Seven quantum particles joined as a network of 15 bonds: bounds from springs

Seven distinguishable particles of mass 1, except that numbers 2 and 3 have mass 2, move in the three-dimensional continuum at zero total momentum. They are bonded along 14, 15, 16, 17, 23, 25, 26, 27, 34, 36, 37, 45, 47, 56, 67, and H = Σpᵢ²/2mᵢ + Σ_bonds v(r), with ħ = 1. Bound the ground-state energy E for v = √r and v = r.

Bounds are rounded outwards (lower ones down, upper ones up), and the constants in their formulas in the safe direction. Percentages come from the printed numbers.

If the kinetic energy is at least Σap², with each p conjugate to its bond, then E is at least the sum of the lowest levels e(a) of ap² + v. The naive split divides each particle's 1/2m equally among its bonds. Any springs kr²/2 on the bonds give a split that wastes nothing: if their ground state has ⟨r²⟩ = (3/2)D on a bond, then a = kD²/2 and p = Σₗ⟨rₗ·r⟩pₗ/⟨r²⟩ (optimized Hall–Post). In the tables D, a and e are rounded down in turn, and sums count each bond of a row. For k = 1 the normal modes' z = ω² solve (2z − 9)(z² − 8z + 13)(2z³ − 27z² + 112z − 139) = 0, and are 2.27, 2.29, 4.50, 4.55, 5.73, 6.65, so Σω = ΣD ≈ 12.25.
bonds | naive a | D | a
14, 15 | 1/8 + 1/8 = 1/4 | 0.90662 | 0.41097
16, 17 | 1/8 + 1/10 = 9/40 | 0.87578 | 0.38349
23 | 1/16 + 1/16 = 1/8 | 0.64356 | 0.20708
25, 34 | 1/16 + 1/8 = 3/16 | 0.79485 | 0.31589
26, 37 | 1/16 + 1/10 = 13/80 | 0.73435 | 0.26963
27, 36 | 1/16 + 1/10 = 13/80 | 0.74496 | 0.27748
45 | 1/8 + 1/8 = 1/4 | 0.91899 | 0.42227
47, 56 | 1/8 + 1/10 = 9/40 | 0.87330 | 0.38132
67 | 1/10 + 1/10 = 1/5 | 0.82691 | 0.34189

For v = √r, scaling gives e(a) ≥ 1.83339 a^(1/5). The best springs obey k ∝ 1/D^(3/4), solved by iteration (0.06 s) and rounded.
bond | naive e | e at k = 1 | tuned k | D | a | e
14 (×2) | 1.389 | 1.53467 | 0.71 | 1.06186 | 0.40027 | 1.52660
16 (×2) | 1.360 | 1.51358 | 0.74 | 1.00839 | 0.37623 | 1.50780
23 | 1.209 | 1.33808 | 1 | 0.67333 | 0.22668 | 1.36250
25 (×2) | 1.311 | 1.45600 | 0.81 | 0.88974 | 0.32061 | 1.46032
26 (×2) | 1.274 | 1.41061 | 0.88 | 0.79716 | 0.27960 | 1.42089
27 (×2) | 1.274 | 1.41873 | 0.87 | 0.80872 | 0.28450 | 1.42584
45 | 1.389 | 1.54302 | 0.71 | 1.07066 | 0.40694 | 1.53165
47 (×2) | 1.360 | 1.51186 | 0.74 | 0.99896 | 0.36923 | 1.50215
67 | 1.328 | 1.47921 | 0.79 | 0.92257 | 0.33619 | 1.47425
Summing over bonds gives E ≥ 19.862 (naive), 22.05121 (k = 1) and 22.05560 (tuned k). Parabolas α + 0.326 kr²/2 that touch v lie above it, so envelope theory gives Σα + (3/2)Σω ≤ 14.008 + 16.339 × √0.326, and E ≤ 23.337. A Gaussian with variances sD has ⟨H⟩ ≤ 4.0848/s + 18.087 s^(1/4), so E ≤ 22.154 at s = 0.922. Write it as exp(−ρ²/4s). Any function of this hyperradius ρ sees at most −0.90774∇² + 8.8739 √ρ in 18 dimensions, the operator that reproduces those terms, so E ≤ 22.134.
Thus 22.05560 ≤ E ≤ 22.134. Relative to the best upper bound, the three splits fall short by 10%, 0.37% and 0.35%, and the envelope misses by 5.4%. Tuning the springs closes 5% of the gap left at k = 1.

For v = r, scaling gives e(a) ≥ 2.3381 a^(1/3). The best springs obey k ∝ 1/√D, solved by iteration (0.06 s) and rounded.
bond | naive e | e at k = 1 | tuned k | D | a | e
14 (×2) | 1.472 | 1.73833 | 0.81 | 0.99875 | 0.40398 | 1.72842
16 (×2) | 1.422 | 1.69869 | 0.83 | 0.95452 | 0.37810 | 1.69069
23 | 1.169 | 1.38327 | 1 | 0.66135 | 0.21869 | 1.40865
25 (×2) | 1.338 | 1.59236 | 0.88 | 0.85055 | 0.31831 | 1.59641
26 (×2) | 1.275 | 1.51049 | 0.93 | 0.77085 | 0.27630 | 1.52284
27 (×2) | 1.275 | 1.52501 | 0.92 | 0.78238 | 0.28157 | 1.53246
45 | 1.472 | 1.75412 | 0.81 | 1.00863 | 0.41202 | 1.73981
47 (×2) | 1.422 | 1.69548 | 0.84 | 0.94624 | 0.37605 | 1.68763
67 | 1.367 | 1.63490 | 0.87 | 0.88275 | 0.33897 | 1.63023
Summing over bonds gives E ≥ 20.416 (naive), 24.29301 (k = 1) and 24.29559 (tuned k). Parabolas α + 1 kr²/2 that touch v lie above it, so envelope theory gives Σα + (3/2)Σω ≤ 8.621 + 17.114 × √1, and E ≤ 25.735. A Gaussian with variances sD has ⟨H⟩ ≤ 4.2784/s + 22.381 √s, so E ≤ 24.366 at s = 0.527. Functions of its hyperradius see at most −0.95076∇² + 5.3490 ρ in 18 dimensions, so E ≤ 24.351.
Thus 24.29559 ≤ E ≤ 24.351. Relative to the best upper bound, the three splits fall short by 16%, 0.24% and 0.23%, and the envelope misses by 5.7%. Tuning the springs closes 4% of the gap left at k = 1.